Casimir bounds for Cr₈Mn₆ as a 14-site fragment of the face-centred cubic lattice

Sites 1, 4, 5, 10, 11, 14 are Mn²⁺ (s = 5/2); sites 2, 3, 6, 7, 8, 9, 12, 13 are Cr³⁺ (s = 3/2). H = Σ J Sᵢ·Sⱼ over 28 bonds (model values, cm⁻¹):
J = 16 on 2–8, 2–12, 3–9, 3–13, 6–12, 7–13
J = 6 on 4–10, 5–11
J = 4 on 1–2, 1–3, 1–8, 1–9, 2–4, 2–10, 3–5, 3–11, 4–6, 4–12, 5–7, 5–13, 6–14, 7–14, 8–10, 9–11, 10–12, 11–13, 12–14, 13–14
Bound E₀, the lowest of its 3.1×10⁹ energies, by splitting H into solvable pieces.

Bounds are rounded outwards (lower ones down, upper ones up). Gaps, the slack and its shares come from the printed numbers.

If H is a sum of pieces, E₀ is at least the sum of their lowest eigenvalues. S(A) sums the spins on the sites A, so S(A)² = Σ s(s+1) + 2Σ Sᵢ·Sⱼ. Two such spins of sizes a and b, coupled to c (written a ⊗ b → c), have S(A)·S(B) = [c(c+1) − a(a+1) − b(b+1)]/2. Images are under the 4 symmetries generated by (2 3)(4 5)(6 7)(8 9)(10 11)(12 13) and (1 14)(2 12)(3 13)(4 10)(5 11)(6 8)(7 9).

Minimizing each bond, E₀ ≥ −20×4×(3/2)×(5/2 + 1) − 6×16×(3/2)×(3/2 + 1) − 2×6×(5/2)×(5/2 + 1) = −885. That would need S₂·S(1,4,8,10,12) = −3×5.25 − 2×3.75 = −23.25, below its minimum −17.25.

A star is a site with some of its neighbours. A linear program shares the couplings among stars:
  S₂·S(1,4,8,10) ≥ −(3/2)×(9 + 1) = −15; likewise S₃·S(1,5,9,11), S₁₂·S(4,6,10,14) and S₁₃·S(5,7,11,14)
  3 S₄·S(2,10,12) ≥ −3×(5/2)×(11/2 + 1) = −48.75; likewise S₅·S(3,11,13), S₁₀·S(2,4,12) and S₁₁·S(3,5,13)
  4 S₆·S(4,12,14) ≥ −4×(3/2)×(13/2 + 1) = −45; likewise S₇·S(5,13,14), S₈·S(1,2,10) and S₉·S(1,3,11)
  3 S₂·S(1,8) ≥ −3×(3/2)×(4 + 1) = −22.5; likewise S₃·S(1,9), S₁₂·S(6,14) and S₁₃·S(7,14)
  8 S₂·S(8,12) ≥ −8×(3/2)×(3 + 1) = −48; likewise S₃·S(9,13), S₁₂·S(2,6) and S₁₃·S(3,7)
Pairs in several pieces get their full J: 3 + 1 = 4 on 1–2, 2–4, 2–10; 8 + 4 + 3 + 1 = 16 on 2–8; 2×8 = 16 on 2–12; 2×3 = 6 on 4–10 (and pairs equivalent by symmetry). So E₀ ≥ −4×15 − 4×48.75 − 4×45 − 4×22.5 − 4×48 = −717. No weights do better: ⟨Sᵢ·Sⱼ⟩ = −3.75 on 1–2, 1–8, 2–4, 2–8, 2–10, 4–6; −2.25 on 2–12; −8.75 on 4–10 (and images) obeys all such inequalities at this energy. But it makes S(2,4,10,12)² = 25 + 2×(−4×3.75 − 2.25 − 8.75) = −27, below its minimum 0.

Adding triangles and tetrahedra:
  2 S(2,4,10,12)² ≥ 0; likewise S(3,5,11,13)²
  2 S(1,2,8)² ≥ 2×(1/2)×(3/2) = 1.5; likewise S(1,3,9)², S(6,12,14)² and S(7,13,14)²
  6 S₂·S(8,12) ≥ −6×(3/2)×(3 + 1) = −36; likewise S₃·S(9,13), S₁₂·S(2,6) and S₁₃·S(3,7)
  S₄·S(6,10) ≥ −(5/2)×(4 + 1) = −12.5; likewise S₅·S(7,11), S₁₀·S(4,8) and S₁₁·S(5,9)
  3 S₆·S(4,12) ≥ −3×(3/2)×(4 + 1) = −22.5; likewise S₇·S(5,13), S₈·S(2,10) and S₉·S(3,11)
  3 S₂·S₈ ≥ −3×(3/2)×(3/2 + 1) = −11.25; likewise S₃·S₉, S₆·S₁₂ and S₇·S₁₃
Pairs in several pieces get their full J: 6 + 4 + 2×3 = 16 on 2–8; 2×6 + 4 = 16 on 2–12; 3 + 1 = 4 on 4–6; 4 + 2×1 = 6 on 4–10 (and pairs equivalent by symmetry). Subtract the squares' s(s+1) terms, 24×3.75 + 16×8.75 = 230. So E₀ ≥ 4×1.5 − 4×36 − 4×12.5 − 4×22.5 − 4×11.25 − 230 = −553. Bicliques such as S(2,10)·S(4,8,12) gain nothing.

S(A)², S(B)² and S(A)·S(B) commute, so mixed pieces are solvable too, bonded or not:
  −(1/5) S(1,8)·S(4,10,12) + (1/20) S(1,8)² + (1/8) S(4,10,12)² is least at 4 ⊗ 5/2 → 13/2: −(1/5)×10 + (1/20)×20 + (1/8)×(35/4) = 3/32 [4 images]
  (17/20) S₂·S(1,4,8,12) + (1/10) S(1,4,8,12)² is least at 3/2 ⊗ 6 → 9/2: (17/20)×(−21/2) + (1/10)×42 = −189/40 [4 images]
  (29/20) S(2,10)·S(4,8,12) + (47/40) S(2,10)² + (3/8) S(4,8,12)² is least at 4 ⊗ 11/2 → 3/2: (29/20)×(−26) + (47/40)×20 + (3/8)×(143/4) = −127/160 [4 images]
  (3/4) S₆·S(4,12,14) + (1/10) S(4,12,14)² is least at 3/2 ⊗ 11/2 → 4: (3/4)×(−39/4) + (1/10)×(143/4) = −299/80 [4 images]
  (59/20) S₁·S(2,8) + (131/40) S(2,8)² is least at 5/2 ⊗ 1 → 3/2: (59/20)×(−7/2) + (131/40)×2 = −151/40 [4 images]
  (57/10) S₂·S(8,12) − (3/8) S(8,12)² is least at 3/2 ⊗ 3 → 3/2: (57/10)×(−6) − (3/8)×12 = −387/10 [4 images]
  (13/10) S₄·S(6,10) − (3/8) S(6,10)² is least at 5/2 ⊗ 4 → 3/2: (13/10)×(−25/2) − (3/8)×20 = −95/4 [4 images]
  (7/10) S₆·S(4,12) + (1/8) S(4,12)² is least at 3/2 ⊗ 4 → 5/2: (7/10)×(−15/2) + (1/8)×20 = −11/4 [4 images]
Pairs in several pieces get their full J: 59/20 + 17/20 + 1/5 = 4 on 1–2; 1/5 − 1/5 = 0 on 1–4, 1–10, 1–12; 59/20 + 3/4 + 1/5 + 1/10 = 4 on 1–8; 2×29/20 + 17/20 + 1/4 = 4 on 2–4; 3/4 + 1/5 − 1/5 − 3/4 = 0 on 2–6, 4–8; 131/20 + 57/10 + 29/20 + 17/20 + 3/4 + 7/10 = 16 on 2–8; 47/20 + 3/4 + 2×1/4 + 2×1/5 = 4 on 2–10; 2×57/10 + 2×29/20 + 2×17/20 = 16 on 2–12; 29/20 + 13/10 + 3/4 + 7/10 − 1/5 = 4 on 4–6; 2×29/20 + 2×13/10 + 2×1/4 = 6 on 4–10 (and pairs equivalent by symmetry). Subtract the squares' s(s+1) terms, 8×(35/4) + (159/5)×(15/4) = 757/4. So E₀ ≥ 4×3/32 − 4×189/40 − 4×127/160 − 4×299/80 − 4×151/40 − 4×387/10 − 4×95/4 − 4×11/4 − 757/4 = −2509/5.

Any state's mean energy bounds E₀ from above. A collinear state with 2, 3, 6, 7, 10, 11 down frustrates 1–8, 1–9, 2–10, 3–11, 4–12, 5–13, 12–14, 13–14 and gives −2×37.5 − 6×36 − 12×15 + 8×15 = −351. In a coupled state Sᵢ acts as gᵢS(A) (projection theorem), with g = 1 at first. Joining A to B adds the energy K times the product S(A)·S(B), where K = Σ J gᵢgⱼ over the bonds between them:
  Align S(6,10) to 4: g = 3/8 for s = 3/2 and 5/8 for s = 5/2.
  Align S(7,11) to 4: g = 3/8 for s = 3/2 and 5/8 for s = 5/2.
  Align S(8,12) to 3: g = 1/2.
  Align S(9,13) to 3: g = 1/2.
  S₁ with S₁₄, 5/2 ⊗ 5/2 → 0: product (0 − 8.75 − 8.75)/2 = −8.75, K = 0, energy 0.
  S₃ with S(9,13), 3/2 ⊗ 3 → 3/2: product (3.75 − 3.75 − 12)/2 = −6, K = 2×16×(1/2) = 16, energy −96; g scales by (3.75 − 6)/3.75 = −3/5 and 8/5.
  S₂ with S(8,12), 3/2 ⊗ 3 → 3/2: product (3.75 − 3.75 − 12)/2 = −6, K = 2×16×(1/2) = 16, energy −96; g scales by (3.75 − 6)/3.75 = −3/5 and 8/5.
  S(2,8,12) with S₄, 3/2 ⊗ 5/2 → 4: product (20 − 3.75 − 8.75)/2 = 3.75, K = 4×(−3/5) + 4×(4/5) = 0.8, energy 3; g scales by (3.75 + 3.75)/20 = 3/8 and 5/8.
  S(3,9,13) with S(7,11), 3/2 ⊗ 4 → 5/2: product (8.75 − 3.75 − 20)/2 = −7.5, K = 4×(−3/5)×(5/8) + 2×4×(5/8)×(4/5) + 16×(3/8)×(4/5) = 7.3, energy −54.75; g scales by (3.75 − 7.5)/8.75 = −3/7 and 10/7.
  S(3,7,9,11,13) with S₅, 5/2 ⊗ 5/2 → 0: product (0 − 8.75 − 8.75)/2 = −8.75, K = 4×(9/35) + 4×(15/28) + 6×(25/28) + 4×(−12/35) = 501/70, energy −62.625.
  S(2,4,8,12) with S(6,10), 4 ⊗ 4 → 0: product (0 − 20 − 20)/2 = −20, K = 4×(−9/40)×(5/8) + 4×(3/8)×(5/8) + 6×(5/8)×(5/8) + 2×4×(3/10)×(5/8) + 16×(3/10)×(3/8) = 963/160, energy −120.375.
So E₀ ≤ −2×96 + 3 − 54.75 − 62.625 − 120.375 = −426.75, with S = 0.

method | certified E₀ | relative gap to −456.31
28 bonds | ≥ −885.00 | 94%
+ 186 stars | ≥ −717.00 | 57%
+ 18 triangles and tetrahedra | ≥ −553.00 | 21%
+ 22 bicliques | ≥ −553.00 | 21%
32 pieces as above | ≥ −501.80 | 10%
best mixed pieces found on pairs, ≤ 6 connected sites, stars or bicliques (0.5 s) | ≥ −499.23 | 9.4%
SDP, ⟨O†O⟩ ≥ 0 for O linear in the spins (28 moments, <0.1 s) | ≥ −574.16 | 26%
SDP, O quadratic (1127 moments, 2 s) | ≥ −461.90 | 1.2%
collinear | ≤ −351.00 | 23%
coupled | ≤ −426.75 | 6.5%
matrix-product state (80 multiplets kept, S = 0, 2 s) | ≤ −456.31 | 0

Uncertified ⟨Sᵢ·Sⱼ⟩, averaged over images, in the matrix-product state (coupled state in brackets): 0.43 (0.00) on 1–2, −1.97 (0.00) on 1–8, −3.07 (−3.00) on 2–4, −2.83 (−2.63) on 2–8, 2.96 (2.91) on 2–10, −2.82 (−3.00) on 2–12, −3.85 (−4.22) on 4–6, −8.08 (−7.81) on 4–10. The last split's slack, −456.31 + 501.8 = 45.49, divides among its pieces by how far their means in that state (from unrounded correlations) exceed their minima:
piece | mean | minimum | share with images
2.95 S₁·S(2,8) + 3.275 S(2,8)² | 1.5 | −3.775 | 46%
5.7 S₂·S(8,12) − 0.375 S(8,12)² | −36.5 | −38.7 | 19%
1.3 S₄·S(6,10) − 0.375 S(6,10)² | −22.74 | −23.75 | 9%
0.85 S₂·S(1,4,8,12) + 0.1 S(1,4,8,12)² | −3.96 | −4.725 | 7%
−0.2 S(1,8)·S(4,10,12) + 0.05 S(1,8)² + 0.125 S(4,10,12)² | 0.83 | 3/32 | 6%
0.75 S₆·S(4,12,14) + 0.1 S(4,12,14)² | −3.10 | −3.7375 | 6%
0.7 S₆·S(4,12) + 0.125 S(4,12)² | −2.37 | −2.75 | 3%
1.45 S(2,10)·S(4,8,12) + 1.175 S(2,10)² + 0.375 S(4,8,12)² | −0.43 | −127/160 | 3%
Rounding makes the shares total 99%.